Forces and potentials from energy bounds for ¹A₁g, ³E₁u and ¹E₁u in H₆⁴⁺ (regular hexagon, R = 2 bohr)

Two electrons move in the continuum around fixed nuclei: H(1), H(2), H(3), H(4), H(5) and H(6) go round a regular hexagon of side R, where R = 2. In atomic units Ĥ = h₁ + h₂ + 1/r₁₂, with h = −∇²/2 − 1/r_H(1) − 1/r_H(2) − 1/r_H(3) − 1/r_H(4) − 1/r_H(5) − 1/r_H(6). Energies omit the nuclear repulsion, 6·1/2 + 6·1/3.464 + 3·1/4 ≈ 5.482. The point group is D6h, with H(1) at (2.00, 0, 0) and the others placed by symmetry. In each of the sectors ¹A₁g (totally symmetric), ³E₁u (transforming like x) and ¹E₁u, the levels are E₀ ≤ E₁ ≤ …, with each multiplet counted once. What does an enclosure of E₀ prove about the exact state?

Bounds are rounded outwards (lower ones and ρ down, upper ones up), and the factor 2λ + 2c − s is rounded up. Relative widths come from the printed numbers.

Certified lower bounds on the levels of h include −2.6537 (1a₁g), −2.3469 (1e₁u), −1.8955 (1e₂g) and −1.6153 (2a₁g). Their sums bound the levels of Ĥ, as the repulsion is positive. Bazley's projection, 1/r₁₂ ≥ (Q r₁₂ Q)⁻¹ with Q spanned by the pairs of 30 orbitals, restores part of it:

sector | some low configurations without repulsion | Bazley's E₀ ≥ | Bazley's E₁ ≥
¹A₁g | (1a₁g)² −5.3074, (1e₁u)² −4.6938, 1a₁g 2a₁g −4.2690 | −4.8659 | −4.2094
³E₁u | 1a₁g 1e₁u −5.0006, 1e₁u 1e₂g −4.2424, 1e₁u 2a₁g −3.9622 | −4.6690 | −3.8768
¹E₁u | 1a₁g 1e₁u −5.0006, 1e₁u 1e₂g −4.2424, 1e₁u 2a₁g −3.9622 | −4.4822 | −3.8201

A normalized ψ of K correlated Gaussians has λ = ⟨Ĥ⟩ and r = (Ĥ − λ)ψ. Even with half its kinetic energy, h is certified to stay above −3.4. So with T the electrons' kinetic energy and any s > 0, Ĥ + c ≥ (T + s)/2 for c = 6.8 + s/2. Given ρ ≤ E₁ and μ ≥ ⟨r|(Ĥ + c)⁻¹|r⟩, the weighted Temple inequality bounds λ − E₀ by ε = μ(ρ + c)/(ρ − λ). Where Bazley's bound on E₀ is closer, ε is the distance to that. The part χ of ψ orthogonal to the exact state lies above ρ and has ⟨χ|Ĥ − E₀|χ⟩ ≤ ε, so ‖χ‖² ≤ b = ε/(ρ − λ) and ⟨χ|T|χ⟩ ≤ τ = 2ε + (2λ + 2c − s)b. By hydrogen's inequality ⟨χ|1/r|χ⟩ ≤ ‖χ‖‖∇χ‖, its 1/r₁₂ is at most √(bτ), and its Σ1/r over both electrons twice that. For an operator A ≥ 0, √⟨A⟩ obeys the triangle inequality, so the exact mean lies between the two values (√⟨ψ|A|ψ⟩ ± √⟨χ|A|χ⟩)², once the larger is divided by 1 − b. Each step is rounded outwards, with μ covering the rounding of λ, and each ± has one more unit in its last digit for the rounding of the root before it. Each Σ1/r is averaged over equivalent centres.

¹A₁g has ρ = −4.21, s = 1 and c = 7.3. Some smaller bases give:

K | λ | μ | ε | b | τ | √(T in ψ) ± √τ | exact T
16 | −4.85751 | 0.00123 | 0.00587 | 0.00907 | 0.0471 | 1.018 ± 0.219 | [0.63, 1.55]
32 | −4.857929 | 0.000192 | 0.000916 | 0.00142 | 0.00736 | 1.0179 ± 0.0859 | [0.86, 1.23]
64 | −4.8579891 | 1.79×10⁻⁵ | 0.0000854 | 0.000132 | 0.000685 | 1.0180 ± 0.0263 | [0.98, 1.10]

At K = 128 (110 s), λ = −4.85799445 and μ = 1.90×10⁻⁶. Rounding up, ε = 0.00000907, b = 0.00000907/0.64799445 = 1.40×10⁻⁵, τ = 2·0.00000907 + 3.89·1.40×10⁻⁵ = 7.26×10⁻⁵ and √(bτ) = 3.19×10⁻⁵.

A | mean in ψ | its root ± √(bound in χ) | exact mean | relative width
T | 1.036246 | 1.01796 ± 0.00854 | [1.018, 1.054] | 3.5%
1/r₁₂ | 0.393286 | 0.62713 ± 0.00566 | [0.386, 0.401] | 3.8%
Σ1/r_H(1) | 1.047921 | 1.02368 ± 0.00800 | [1.031, 1.065] | 3.2%

³E₁u has ρ = −3.877, s = 1 and c = 7.3. Some smaller bases give:

K | λ | μ | ε | b | τ | √(T in ψ) ± √τ | exact T
16 | −4.66496 | 0.00214 | 0.00404 | 0.00513 | 0.0301 | 1.149 ± 0.175 | [0.94, 1.77]
32 | −4.66572 | 0.000371 | 0.00162 | 0.00206 | 0.0121 | 1.150 ± 0.111 | [1.07, 1.60]
64 | −4.665845 | 4.72×10⁻⁵ | 0.000205 | 0.000260 | 0.00153 | 1.1499 ± 0.0393 | [1.23, 1.42]

At K = 128 (110 s), λ = −4.6658606 and μ = 5.66×10⁻⁶. Rounding up, ε = 0.0000246, b = 0.0000246/0.7888606 = 3.12×10⁻⁵, τ = 2·0.0000246 + 4.27·3.12×10⁻⁵ = 0.000183 and √(bτ) = 7.56×10⁻⁵.

A | mean in ψ | its root ± √(bound in χ) | exact mean | relative width
T | 1.32231 | 1.1499 ± 0.0137 | [1.290, 1.355] | 4.9%
1/r₁₂ | 0.321643 | 0.56714 ± 0.00871 | [0.311, 0.332] | 6.5%
Σ1/r_H(1) | 1.05164 | 1.0255 ± 0.0124 | [1.026, 1.078] | 4.9%

¹E₁u has ρ = −3.821, s = 1 and c = 7.3. Some smaller bases give:

K | λ | μ | ε | b | τ | √(T in ψ) ± √τ | exact T
16 | −4.4632 | 0.00353 | 0.0190 | 0.0296 | 0.177 | 1.136 ± 0.422 | [0.5, 2.6]
32 | −4.46455 | 0.000603 | 0.00326 | 0.00507 | 0.0303 | 1.137 ± 0.176 | [0.92, 1.74]
64 | −4.464761 | 8.39×10⁻⁵ | 0.000454 | 0.000706 | 0.00422 | 1.1372 ± 0.0651 | [1.14, 1.45]

At K = 128 (120 s), λ = −4.4647887 and μ = 1.17×10⁻⁵. Rounding up, ε = 0.0000633, b = 0.0000633/0.6437887 = 9.84×10⁻⁵, τ = 2·0.0000633 + 4.68·9.84×10⁻⁵ = 0.000588 and √(bτ) = 0.000241.

A | mean in ψ | its root ± √(bound in χ) | exact mean | relative width
T | 1.29338 | 1.1373 ± 0.0244 | [1.23, 1.35] | 9.3%
1/r₁₂ | 0.46335 | 0.6807 ± 0.0157 | [0.442, 0.486] | 9.5%
Σ1/r_H(1) | 1.03692 | 1.0183 ± 0.0221 | [0.992, 1.083] | 8.8%

The total energy E is E₀ ∈ [λ − ε, λ] plus the centres' own [5.4820, 5.4821]. The virial theorem gives the force on a uniform stretch, −R dE/dR = E + ⟨T⟩:

state | E | E + ⟨T⟩ | dE/dR | the frame tends to
¹A₁g | [0.6239, 0.6242] | [1.6419, 1.6782] | [−0.840, −0.820] | expand
³E₁u | [0.8161, 0.8163] | [2.1061, 2.1713] | [−1.086, −1.053] | expand
¹E₁u | [1.0171, 1.0174] | [2.2471, 2.3674] | [−1.184, −1.123] | expand

The exact means are ordered (with overlapping ones in braces) as follows.
T: ¹A₁g < {¹E₁u, ³E₁u}
1/r₁₂: ³E₁u < ¹A₁g < ¹E₁u
Σ1/r_H(1): {¹E₁u, ³E₁u, ¹A₁g}